A wire network of five cells at flux 3/10 per square

· 1 · · · ·
· 1 1 · · ·
1 1 2 2 · ·
3 3 2 2 4 4
· · 5 · · ·

Equal digits mark the unit squares of one cell, and thin wires follow the cells' outlines. With f = 3/10 flux quanta per square, bound the lowest eigenvalue λ of (−i d/ds − a)², where a is the vector potential along a wire and junctions are Kirchhoff. In a superconductor, λ sets the Little–Parks shift of Tc.

Bounds are rounded outwards (lower ones down, upper ones up). Percentages come from the printed bounds.

From the picture's lower left corner, the junctions are at A(3, 3), B(0, 2), C(2, 2), D(4, 2), E(2, 1), F(3, 1), G(4, 1). A ring of length P whose flux is δ from an integer costs at least (2πδ/P)². Share out each wire's kinetic energy among rings:

cells enclosed | wires | P | flux | level | share | share×level ≥
1 | AB AC BC | 12 | 3/2 | π²/144 | 3/5 | 0.0411
3 | BC BE CE | 6 | 3/5 | 4π²/225 | 3/10 | 0.0526
4 | DG DG′ | 6 | 3/5 | 4π²/225 | 3/10 | 0.0526
5 | EF EF′ | 4 | 3/10 | 9π²/400 | 3/10 | 0.0666
2, 5 | AC AD CE DG EF′ FG | 10 | 3/2 | π²/100 | 2/5 | 0.0394
1, 2, 4 | AB AD BC CE DG′ EF FG | 20 | 33/10 | 9π²/10000 | 1/10 | 0.0008
1, 2, 3, 5 | AB AD BE DG EF′ FG | 18 | 18/5 | 4π²/2025 | 3/10 | 0.0058

No wire's shares may exceed 1 in all, and each wire collects share×level from every ring through it. The phase θ is for later.

wire | cells beside it | ℓ | θ = 2πf∫x dy | share used | cost per probability
AB | 1 | 8 | 9π/5 | 1 | 0.0411 + 0.0008 + 0.0058 = 0.0477
AC | 1, 2 | 2 | −6π/5 | 1 | 0.0411 + 0.0394 = 0.0805
AD | 2 | 2 | −12π/5 | 4/5 | 0.0394 + 0.0008 + 0.0058 = 0.0460
BC | 1, 3 | 2 | 0 | 1 | 0.0411 + 0.0526 + 0.0008 = 0.0945
BE | 3 | 3 | 0 | 3/5 | 0.0526 + 0.0058 = 0.0584
CE | 2, 3 | 1 | −6π/5 | 4/5 | 0.0526 + 0.0394 + 0.0008 = 0.0928
DG | 2, 4 | 1 | −12π/5 | 1 | 0.0526 + 0.0394 + 0.0058 = 0.0978
DG′ | 4 | 5 | −18π/5 | 2/5 | 0.0526 + 0.0008 = 0.0534
EF | 2, 5 | 1 | 0 | 2/5 | 0.0666 + 0.0008 = 0.0674
EF′ | 5 | 3 | 3π/5 | 1 | 0.0666 + 0.0394 + 0.0058 = 0.1118
FG | 2 | 1 | 0 | 4/5 | 0.0394 + 0.0008 + 0.0058 = 0.0460

The cheapest wire bounds the whole, so λ ≥ 0.0460, set by AD and FG. From above, London's trial state has constant modulus. If its phase winds (1, 1, 1, 1, 0) times around the cells, its loop currents 2πj obey Kirchhoff's equations, with lengths as resistances and winding − flux as the source:

12j₁ − 2j₂ − 2j₃ = 1 − 3/2
−2j₁ + 8j₂ − j₃ − j₄ − j₅ = 1 − 6/5
−2j₁ − j₂ + 6j₃ = 1 − 3/5
−j₂ + 6j₄ = 1 − 3/5
−j₂ + 4j₅ = −3/10

Thus j ≈ (−0.0387986, −0.0313074, 0.0485159, 0.0614488, −0.0828269), and Σj×(right side) ≈ 0.09449. Times 4π², over the total length 29, this gives λ ≤ 0.1287. The windings (2, 1, 1, 1, 0) give the next-lowest value, 0.1515.

Solving on each wire gives an exact count. The levels below k² number Σ⌊kℓ/π⌋ plus the negative pivots of the Hermitian matrix with diagonal Σ cot kℓ and off-diagonals −Σexp(iθ)/sin kℓ.

Here every kℓ is below π, so only the pivots count.

k | pivots, A to G | count
0.2826 | 2.33, 0.912, 4.35, 2.43, 3.75, 4.65, 0.042 | 0
0.2827 | 2.33, 0.907, 4.35, 2.41, 3.72, 4.63, −0.022 | 1

The count gives 0.079862 ≤ λ ≤ 0.079920. The rings reach 58% of that upper bound, and London's exceeds it by 61%.

The three methods at this and other fields:

flux f | rings' bound, best shares | λ | London's bound | windings
1/16 | 0.0222 | 0.0472 to 0.0473 | 0.0519 | (0, 0, 0, 0, 0)
1/8 | 0.0356 | 0.0674 to 0.0675 | 0.0829 | (1, 1, 0, 0, 0)
3/16 | 0.0188 | 0.0521 to 0.0522 | 0.0771 | (1, 1, 0, 0, 0)
1/4 | 0.0256 | 0.0681 to 0.0682 | 0.137 | (1, 1, 1, 0, 0)
3/10 | 0.0477 | 0.079862 to 0.079920 | 0.129 | (1, 1, 1, 1, 0)
3/8 | 0.0270 | 0.0571 to 0.0572 | 0.125 | (2, 1, 1, 1, 0)
1/2 | 0.0245 | 0.0576 to 0.0577 | 0.116 | (2, 2, 1, 1, 1)